A ladder of bounds on the lowest ¹Σ⁺ and ³Σ⁺ levels of two electrons on three charges 2/3 (line with spacings R and 5R/4, R = 4 bohr)

Two electrons move in the continuum around fixed point charges: X(1), X(2) and X(3) lie on a line in that order, with spacings R and 5R/4, where R = 4. In atomic units Ĥ = h₁ + h₂ + 1/r₁₂, with h = −∇²/2 − (2/3)/r_X(1) − (2/3)/r_X(2) − (2/3)/r_X(3). Energies omit the Coulomb energy among the centres, (4/9)/4 + (4/9)/5 + (4/9)/9 ≈ 0.249. The point group is C∞v, of whose rotations about the z axis only multiples of 45° are used to sort the states. In each of the sectors ¹Σ⁺ (totally symmetric) and ³Σ⁺, the levels are E₀ ≤ E₁ ≤ …, with each multiplet counted once. Enclose E₀.

Bounds are rounded outwards (lower ones and ρ down, upper ones up). Percentage gaps come from the printed numbers.

The simplest bound unites the centres. With the hydrogen-like g_A = −∇²/2 − 2/r_A, h = (1/3)g_X(1) + (1/3)g_X(2) + (1/3)g_X(3), so dropping the repulsion and filling each g's shells gives at least −4 for singlets (1s²) and −2.5 for triplets (1s 2s). The states of h below −0.092 are counted by the eigenvalues above 1 of its Birman–Schwinger kernel. Expanding that in 1518 Sturmians, with a bound on the rest, shows that eigenvalue number 32 is at most 0.977, so there are only 31: 11×σ + 6×π + 3×δ + φ. Gaussian orbitals |i⟩ approximate those, and 3×π + 5×σ + δ more allow for correlation. Bounds on their residuals prove h ≥ Σ eᵢ|i⟩⟨i| − 0.092(1 − P), where P projects on all 44. These are the main ones used below, with their radius about the centre of charge, their mean inverse distance from each kind of centre (which shows where they sit) and their e:

orbital | √⟨r²⟩ | ⟨1/r_X(1)⟩ | ⟨1/r_X(2)⟩ | ⟨1/r_X(3)⟩ | e
1σ | 2.99 | 0.35 | 0.60 | 0.20 | −0.5395
2σ | 4.69 | 0.35 | 0.25 | 0.44 | −0.4423
3σ | 4.74 | 0.38 | 0.37 | 0.38 | −0.3859
4σ | 6.6 | 0.17 | 0.22 | 0.16 | −0.2227
5σ | 7.9 | 0.17 | 0.19 | 0.19 | −0.1918

¹Σ⁺ has 16·17/2 (σ⊗σ) + 9·10/2 (π⊗π) + 4·5/2 (δ⊗δ) + 1·2/2 (φ⊗φ) = 192 configurations. ³Σ⁺ has 16·15/2 (σ⊗σ) + 9·8/2 (π⊗π) + 4·3/2 (δ⊗δ) = 162 configurations. Without repulsion a configuration has its bare energy, the sum of its e. A state with an electron outside P is only known to lie above −0.5395 − 0.092 = −0.6315, a ceiling on every bound from these orbitals. Bazley's projection restores part of the repulsion: by Cauchy–Schwarz, 1/r₁₂ is at least the operator that is (Q r₁₂ Q)⁻¹ on a set Q of configurations and 0 elsewhere, so that replacement lowers every level.

Alone in Q, a configuration is lifted by 1/⟨r₁₂⟩, which is less than its true ⟨1/r₁₂⟩, while the others stay at their bare energies. The lowest few are:

sector | configuration | bare | ⟨r₁₂⟩ | bare + 1/⟨r₁₂⟩ | ⟨1/r₁₂⟩
¹Σ⁺ | (1σ)² | −0.5395 − 0.5395 = −1.0790 | 3.560 | −0.80 | 0.382
¹Σ⁺ | 1σ 2σ | −0.5395 − 0.4423 = −0.9818 | 4.477 | −0.76 | 0.301
¹Σ⁺ | 1σ 3σ | −0.5395 − 0.3859 = −0.9254 | 4.770 | −0.72 | 0.343
¹Σ⁺ | (2σ)² | −0.4423 − 0.4423 = −0.8846 | 5.667 | −0.71 | 0.286
¹Σ⁺ | 2σ 3σ | −0.4423 − 0.3859 = −0.8282 | 3.767 | −0.56 | 0.386
³Σ⁺ | 1σ 2σ | −0.5395 − 0.4423 = −0.9818 | 6.051 | −0.82 | 0.191
³Σ⁺ | 1σ 3σ | −0.5395 − 0.3859 = −0.9254 | 5.370 | −0.74 | 0.212
³Σ⁺ | 2σ 3σ | −0.4423 − 0.3859 = −0.8282 | 7.869 | −0.70 | 0.154
³Σ⁺ | 1σ 4σ | −0.5395 − 0.2227 = −0.7622 | 6.767 | −0.61 | 0.171
³Σ⁺ | 1σ 5σ | −0.5395 − 0.1918 = −0.7313 | 7.853 | −0.60 | 0.162

With Q made of all configurations of the lowest orbitals (32 s in all), each sector's first two levels are bounded as follows:

orbitals | size of Q in ¹Σ⁺ | E₀ ≥ | E₁ ≥ | size of Q in ³Σ⁺ | E₀ ≥ | E₁ ≥
1 | 1 | −0.9818 | −0.9254 | 0 | −0.9818 | −0.9254
2 | 3 | −0.9254 | −0.8282 | 1 | −0.9254 | −0.8282
3 | 6 | −0.8297 | −0.7622 | 3 | −0.8199 | −0.7622
5 | 7 | −0.8291 | −0.7622 | 3 | −0.8199 | −0.7622
8 | 13 | −0.8287 | −0.7578 | 7 | −0.8196 | −0.7319
12 | 25 | −0.8285 | −0.7566 | 16 | −0.8186 | −0.7303
18 | 47 | −0.8282 | −0.7563 | 34 | −0.8185 | −0.7295
31 | 94 | −0.8281 | −0.7557 | 73 | −0.8183 | −0.7289
37 | 134 | −0.8273 | −0.7540 | 109 | −0.8179 | −0.7277
44 | 192 | −0.8267 | −0.7525 | 162 | −0.8175 | −0.7255

For a normalized ψ of K symmetrized correlated Gaussians, λ = ⟨Ĥ⟩ is an upper bound and r = (Ĥ − λ)ψ is the residual. If λ < ρ ≤ E₁, then (Ĥ − E₀)(Ĥ − ρ) ≥ 0, which gives Temple's E₀ ≥ λ − ‖r‖²/(ρ − λ). Even with half its kinetic energy, h is certified to stay above −0.81. So with T the electrons' kinetic energy and any s > 0, Ĥ + c ≥ (T + s)/2 for c = 1.62 + s/2. Dividing the product by Ĥ + c discounts the residual's short wavelengths, and gives the weighted bound E₀ ≥ λ − μ(ρ + c)/(ρ − λ) for a certified μ ≥ 2⟨r|(T + s)⁻¹|r⟩. Both norms are rounded up far enough to cover the rounding of λ.

¹Σ⁺ has ρ = −0.753, s = 0.5 and c = 1.87:

K | λ | ‖r‖² | μ | Temple's bound | weighted bound | seconds
4 | −0.797 | 0.115 | 0.0357 | −3.42 | −1.704 | 0.2
8 | −0.812 | 0.0862 | 0.0182 | −2.28 | −1.157 | 0.4
16 | −0.8211 | 0.0633 | 0.00632 | −1.751 | −0.9248 | 0.9
32 | −0.8236 | 0.0369 | 0.00136 | −1.347 | −0.8452 | 2.1
64 | −0.82411 | 0.0164 | 0.000177 | −1.055 | −0.82690 | 5.1
128 | −0.824182 | 0.00689 | 1.78×10⁻⁵ | −0.9210 | −0.824462 | 15
256 | −0.8241888 | 0.00256 | 1.82×10⁻⁶ | −0.8602 | −0.8242174 | 46

In the last row ρ − λ = 0.0711888, so the weighted bound subtracts 1.82×10⁻⁶·1.117/0.0711888 ≤ 0.0000286.

³Σ⁺ has ρ = −0.726, s = 0.5 and c = 1.87:

K | λ | ‖r‖² | μ | Temple's bound | weighted bound | seconds
4 | −0.794 | 0.117 | 0.0320 | −2.52 | −1.333 | 0.2
8 | −0.807 | 0.0838 | 0.0136 | −1.85 | −1.000 | 0.4
16 | −0.8133 | 0.0577 | 0.00473 | −1.475 | −0.8753 | 0.9
32 | −0.8152 | 0.0328 | 0.000815 | −1.183 | −0.8257 | 2.1
64 | −0.81552 | 0.0138 | 0.000109 | −0.970 | −0.81692 | 5.1
128 | −0.815570 | 0.00580 | 9.91×10⁻⁶ | −0.8804 | −0.815697 | 15
256 | −0.8155736 | 0.00185 | 9.06×10⁻⁷ | −0.8363 | −0.8155852 | 46

In the last row ρ − λ = 0.0895736, so the weighted bound subtracts 9.06×10⁻⁷·1.144/0.0895736 ≤ 0.0000116.

Here are the lower bounds together. In brackets is each one's gap to the best upper bound, relative to the ionization energy (the ion's ground energy, from a separate trial function, less this level's upper bound: −0.538 + 0.824 = 0.286 for ¹Σ⁺, −0.538 + 0.815 = 0.277 for ³Σ⁺).

method | ¹Σ⁺ | ³Σ⁺
united centres | −4 (1110%) | −2.5 (608%)
bare | −1.0790 (89%) | −0.9818 (60%)
Bazley, one configuration | −0.9818 (55%) | −0.9254 (40%)
Bazley, 44 orbitals | −0.8267 (0.88%) | −0.8175 (0.70%)
Temple | −0.8602 (13%) | −0.8363 (7.5%)
weighted | −0.8242174 (0.010%) | −0.8155852 (0.0042%)
E₀ ∈ | [−0.8242174, −0.8241888] | [−0.8155852, −0.8155736]

³Σ⁺ − ¹Σ⁺ is in [0.0086036, 0.0086438], and the first row whose bound on ³Σ⁺ proves that order is "Bazley, 44 orbitals". Adding at most 0.250 for the centres puts ¹Σ⁺ below −0.574, at least 0.129 below separated centres with one 1s electron on a charge 2/3 and one 1s electron on another charge 2/3 (−2/9 − 2/9 = −4/9), which is not the only way to break up. Adding at most 0.250 for the centres puts ³Σ⁺ below −0.565, at least 0.120 below separated centres with one 1s electron on a charge 2/3 and one 1s electron on another charge 2/3. The lowest triplet is ³Σ⁺, as the same methods give ³Π ≥ −0.6395 and at least −0.6315 in every other sector. The last trial functions have these means, which are not bounds (Σ runs over the electrons, and equivalent centres are averaged):

state | kinetic energy | r₁₂ | 1/r₁₂ | Σ1/r_X(1) | Σ1/r_X(2) | Σ1/r_X(3)
¹Σ⁺ | 0.410 | 7.09 | 0.165 | 0.689 | 0.711 | 0.698
³Σ⁺ | 0.446 | 7.66 | 0.145 | 0.698 | 0.652 | 0.759